Intermediate Hamiltonians for a wine-bottle well

In the continuum in three dimensions, H = −∇² + V(r) (ħ = 1, mass ½), with V(r) = −50(1 + 2r²)e^(−r²). Bound the lowest level E with ℓ = 0 and with ℓ = 1, by splitting off a solvable Coulomb Hamiltonian H₀ and projecting the rest on N functions. Errors, in brackets, are relative to the binding energy.

Bounds are rounded outwards (lower ones down, upper ones up), and the Sturmians' κ and Z in the safe direction. Errors come from the printed numbers.

Write H = H₀ + W with W > 0. By Cauchy–Schwarz, W ≥ Σ|i⟩(B⁻¹)ᵢⱼ⟨j| for any N functions, where Bᵢⱼ = ⟨i|1/W|j⟩. Bazley takes H₀'s lowest eigenstates, so the levels are bounded below by those of an N×N matrix, but capped at the first level of H₀ that is left out. Ritz's upper bound uses ⟨i|W|j⟩ in place of B⁻¹. Integrals and eigenvalues are enclosed in interval arithmetic, and errors are measured from the middle of a validated node count's interval. The tables give that matrix's lowest eigenvalue, the cap, and the resulting bounds.

For ℓ = 0, −52.98445 < E < −52.98444, and the next level is between −36.94 and −36.93. The base potential −60/r leaves W = 60/r − 50(1 + 2r²)e^(−r²). H₀'s levels begin −900, −225 and −100, and its first two reduced radial functions are r e^(−30r) and (1 − 15r)r e^(−15r). In the first, ⟨1/W⟩ ≈ 0.000883607, whose inverse 1131.72 replaces ⟨W⟩ ≈ 1749.84. For N = 2, with normalized functions, B ≈ [[0.000883607, −0.000365748], [−0.000365748, 0.00425343]] and B⁻¹ ≈ [[1173.49, 100.907], [100.907, 243.781]].
N | matrix's lowest | cap | lower | Ritz | lower, next level
1 | 231.7 | −225 | −225 (325%) | 850 (1700%) | −225 (509%)
2 | −16.35 | −100 | −100.0 (89%) | 4.6 (109%) | −100.0 (171%)
3 | −51.47 | −56.25 | −56.3 (6.3%) | −42.0 (21%) | −56.3 (52%)
4 | −53.477 | −36 | −53.48 (0.94%) | −52.74 (0.46%) | −39.9 (8.0%)
6 | −53.3304 | −900/49 | −53.34 (0.67%) | −52.84 (0.27%) | −38.1 (3.2%)
The cap sets the lower bound on E at N = 1, 2 and 3.

The deeper base −100/r, tuned for N = 6, has the levels −2500, −625 and −2500/9. In its lowest state, ⟨1/W⟩ ≈ 0.000306174, whose inverse 3266.12 replaces ⟨W⟩ ≈ 4949.94. For N = 2, with normalized functions, B ≈ [[0.0003061738, −0.0001180849], [−0.0001180849, 0.001293908]] and B⁻¹ ≈ [[3385.27, 308.948], [308.948, 801.048]].
N | matrix's lowest | cap | lower | Ritz | lower, next level
1 | 766.1 | −625 | −625 (1080%) | 2450 (4720%) | −625 (1590%)
2 | 60.3 | −2500/9 | −278 (425%) | 106 (300%) | −278 (653%)
3 | −23.70 | −625/4 | −157 (196%) | −14.3 (73%) | −157 (325%)
4 | −46.09 | −100 | −100.0 (89%) | −42.3 (20%) | −100.0 (171%)
6 | −53.0112 | −2500/49 | −53.012 (0.052%) | −52.86 (0.23%) | −51.1 (38%)
The cap sets the lower bound on E at N = 1, 2, 3 and 4.

Bound Coulomb states are not complete, but the Sturmians Sₙ, which are r e^(−κr) times Laguerre polynomials orthonormal in the weight 1/r, are. With a base −Z/r, they make H₀ + κ² diagonal, with entries 2κ(n + 1) − Z for n = 0, 1, …. Projecting W on Sₙ/r then proves E ≥ −κ² if that diagonal plus B⁻¹ is positive, and no omitted entry is negative. Any Z ≥ 57 keeps W positive, and Z is taken about as large as the omitted entries allow. The Ritz column uses its own κ, at which −κ² is its result. For N = 1, κ = 15 and Z = 60 give the entries −30 and 0, and B⁻¹ ≈ 56.5102 lifts the first to 27. For N = 2, κ = 10 and Z = 60 give the entries −40, −20 and 0. Then B ≈ [[0.0183292, −0.00146827], [−0.00146827, 0.0210192]], and the sum [[14.8648, 3.83251], [3.83251, 27.8433]] has determinant 400.
N | κ | Z | lower | Sturmian Ritz | time
1 | 15 | 60 | −225 (325%) | −26.8 (49%) | 0.2 s
2 | 10 | 60 | −100.0 (89%) | −41.6 (21%) | 0.5 s
3 | 7.5 | 60 | −56.3 (6.3%) | −48.8 (7.9%) | 0.9 s
4 | 7.2863 | 72 | −53.10 (0.22%) | −52.30 (1.3%) | 1.2 s
6 | 7.27931 | 101 | −52.9884 (0.0075%) | −52.919 (0.12%) | 2.0 s
From below, six Sturmians beat the best result with six bound states.

For ℓ = 1, −47.89240 < E < −47.89239, and the next level is between −29.875 and −29.874. With the base −60/r, H₀'s levels begin −225, −100 and −56.25, and its first two reduced radial functions are r²e^(−15r) and (1 − 5r)r²e^(−10r). In the first, ⟨1/W⟩ ≈ 0.00340460, whose inverse 293.720 replaces ⟨W⟩ ≈ 398.481. For N = 2, with normalized functions, B ≈ [[0.003404602, −0.001746084], [−0.001746084, 0.01482589]] and B⁻¹ ≈ [[312.601, 36.8159], [36.8159, 71.7855]].
N | matrix's lowest | cap | lower | Ritz | lower, next level
1 | 68.7 | −100 | −100.0 (109%) | 174 (463%) | −100.0 (235%)
2 | −38.93 | −56.25 | −56.3 (18%) | −20.6 (57%) | −56.3 (88%)
3 | −49.63 | −36 | −49.7 (3.8%) | −46.5 (2.9%) | −36.0 (21%)
4 | −49.11 | −25 | −49.2 (2.7%) | −47.22 (1.4%) | −31.1 (4.1%)
6 | −48.414 | −225/16 | −48.42 (1.1%) | −47.69 (0.42%) | −30.62 (2.5%)
The cap sets the lower bound on E at N = 1 and 2.

The deeper base −110/r, tuned for N = 6, has the levels −756.25, −3025/9 and −3025/16. In its lowest state, ⟨1/W⟩ ≈ 0.000870817, whose inverse 1148.35 replaces ⟨W⟩ ≈ 1462.02. For N = 2, with normalized functions, B ≈ [[0.000870817, −0.000333490], [−0.000333490, 0.00237501]] and B⁻¹ ≈ [[1213.61, 170.410], [170.410, 444.979]].
N | matrix's lowest | cap | lower | Ritz | lower, next level
1 | 392.1 | −3025/9 | −337 (604%) | 706 (1570%) | −337 (1030%)
2 | 39.39 | −3025/16 | −190 (297%) | 67 (240%) | −190 (536%)
3 | −25.61 | −121 | −121.0 (153%) | −17.1 (64%) | −121.0 (305%)
4 | −45.04 | −3025/36 | −84.1 (76%) | −42.2 (12%) | −84.1 (182%)
6 | −47.89687 | −3025/64 | −47.8969 (0.0094%) | −47.870 (0.047%) | −47.3 (58%)
The cap sets the lower bound on E at N = 1, 2, 3 and 4.

With Sturmians, the entries are 2κ(n + 2) − Z. For N = 1, κ = 10 and Z = 60 give the entries −20 and 0, and B⁻¹ ≈ 48.5198 lifts the first to 29. For N = 2, κ = 7.5 and Z = 60 give the entries −30, −15 and 0. Then B ≈ [[0.0231714, −0.00645538], [−0.00645538, 0.0360877]], and the sum [[15.4202, 8.12477], [8.12477, 14.1636]] has determinant 150.
N | κ | Z | lower | Sturmian Ritz | time
1 | 10 | 60 | −100.0 (109%) | −28.1 (41%) | 0.2 s
2 | 7.5 | 60 | −56.3 (18%) | −40.8 (15%) | 0.6 s
3 | 6.935 | 69.3 | −48.10 (0.43%) | −46.5 (2.9%) | 0.9 s
4 | 6.9246 | 83 | −47.951 (0.12%) | −47.70 (0.40%) | 1.2 s
6 | 6.92068 | 110 | −47.8959 (0.0073%) | −47.875 (0.036%) | 1.6 s
From below, six Sturmians beat the best result with six bound states.